Temple and Schur bounds for Fe₄ as a sulfide-bridged chain

Sites 1, 3, 4 are Fe²⁺ (s = 2); site 2 is Fe³⁺ (s = 5/2). H = Σ J Sᵢ·Sⱼ over 3 bonds (model values, cm⁻¹):
J = 200 on 1–2, 2–3
J = 50 on 3–4
Bound E(S), the lowest energy of total spin S, and find the ground state's spin.

Bounds are rounded outwards (lower ones down, upper ones up), and the squared elements w and the terms of Schur's sum are rounded up. Errors and differences come from the printed numbers.

With S(…) summing spins, H is H₀ = 200 S(1,3)·S₂ plus V = 50 S₃·S₄. If S(1,3) and S(1,2,3) have spins a and b, H₀ has Kambe's levels ε = −100 a(a+1) + 100 b(b+1) − 875. Also 50 S₃·S₄ ≥ −50×2×(2 + 1) = −300.

By Weyl, a sector's nth level is at least its nth ε − 300; ρ is this bound for n = 2. Its first Kambe state has ⟨H⟩ = η ≥ E, where each bond of V adds J × projection factors × the dot product of the groups it joins. V's squared elements w to other states follow from 6j symbols, and only nonzero ones are listed. Temple gives E ≥ η − Σw/(ρ − η) if η < ρ. The Schur complement gives E ≥ L if L < ρ and Σ w/(ε − 300 − L) ≤ η − L.

S = 1/2, 9 multiplets: (a, b) = (4, 3/2) at ε = −2500, (4, 5/2) at −2000, (3, 3/2) at −1700, (3, 5/2) at −1200, …
  η = −2500 + 50×(−9/2) = −2725, and ρ = −2300.
  To (4, 5/2) at −2000: w = 50²×1/2 = 1250
  To (3, 3/2) at −1700: w = 50²×243/140 < 4340
  To (3, 5/2) at −1200: w = 50²×1/70 < 35.72
  Temple: E ≥ −2725 − 5625.72/425 ≥ −2738.24.
  Schur: L = −2733.83 works, as 1250/433.83 + 4340/733.83 + 35.72/1233.83 ≤ 2.882 + 5.915 + 0.029 = 8.826 ≤ 8.83.

S = 3/2, 15 multiplets: (a, b) = (4, 3/2) at ε = −2500, (3, 1/2) at −2000, (4, 5/2) at −2000, (3, 3/2) at −1700, …
  η = −2500 + 50×(−3) = −2650, and ρ = −2300.
  To (3, 1/2) at −2000: w = 50²×27/14 < 4822
  To (4, 5/2) at −2000: w = 50²×7/4 = 4375
  To (3, 3/2) at −1700: w = 50²×27/35 < 1929
  To (3, 5/2) at −1200: w = 50²×1/20 = 125
  Temple: E ≥ −2650 − 11251/350 ≥ −2682.15.
  Schur: L = −2677.33 works, as 4822/377.33 + 4375/377.33 + 1929/677.33 + 125/1177.33 ≤ 12.78 + 11.595 + 2.848 + 0.107 = 27.33 ≤ 27.33.

S = 5/2, 18 multiplets: (a, b) = (4, 3/2) at ε = −2500, (3, 1/2) at −2000, (4, 5/2) at −2000, (3, 3/2) at −1700, …
  η = −2500 + 50×(−1/2) = −2525, and ρ = −2300.
  To (3, 1/2) at −2000: w = 50²×3 = 7500
  To (4, 5/2) at −2000: w = 50²×3 = 7500
  To (3, 3/2) at −1700: w = 50²×3/140 < 53.58
  To (3, 5/2) at −1200: w = 50²×3/35 < 214.3
  Temple: E ≥ −2525 − 15267.88/225 ≥ −2592.86.
  Schur: L = −2579.05 works, as 7500/279.05 + 7500/279.05 + 53.58/579.05 + 214.3/1079.05 ≤ 26.877 + 26.877 + 0.093 + 0.199 = 54.046 ≤ 54.05.

S = 7/2, 18 multiplets: (a, b) = (4, 3/2) at ε = −2500, (4, 5/2) at −2000, (3, 3/2) at −1700, (4, 7/2) at −1300, …
  η = −2500 + 50×3 = −2350, and ρ = −2300.
  To (4, 5/2) at −2000: w = 50²×3 = 7500
  To (3, 3/2) at −1700: w = 50²×27/35 < 1929
  To (3, 5/2) at −1200: w = 50²×3/35 < 214.3
  Temple: E ≥ −2350 − 9643.3/50 ≥ −2542.87.
  Schur: L = −2418.27 works, as 7500/118.27 + 1929/418.27 + 214.3/918.27 ≤ 63.415 + 4.612 + 0.234 = 68.261 ≤ 68.27.

Diagonalization certifies −2731.9057 ≤ E(1/2) ≤ −2731.9056. Errors from that upper end, relative to η − E ≈ −2725 + 2731.9056 = 6.9056, with Schur and Ritz keeping the lowest Kambe states exactly:
  Weyl: ≥ −2800 (986%)
  Temple: ≥ −2738.24 (92%)
  1 state: ≥ −2733.83 (28%), ≤ −2725 (100%)
  2 states: ≥ −2733.00 (16%), ≤ −2727.37 (66%)
  3 states: ≥ −2731.933 (0.40%), ≤ −2731.75 (2.3%)
  5 states: ≥ −2731.9060 (<0.01%), ≤ −2731.9033 (0.033%)
Second-order perturbation theory, −2725 − 1250/500 − 4340/800 − 35.72/1300 ≈ −2732.95, is too low by 15% of η − E.

For other spins Weyl gives E(9/2) ≥ −2300 from (4, 5/2), E(11/2) ≥ −1600 from (4, 7/2), E(13/2) ≥ −700 from (4, 9/2), and no less for the rest. So S = 1/2 is lowest, by between −2677.33 + 2731.9056 = 54.5756 and −2650 + 2731.9057 = 81.9057 cm⁻¹.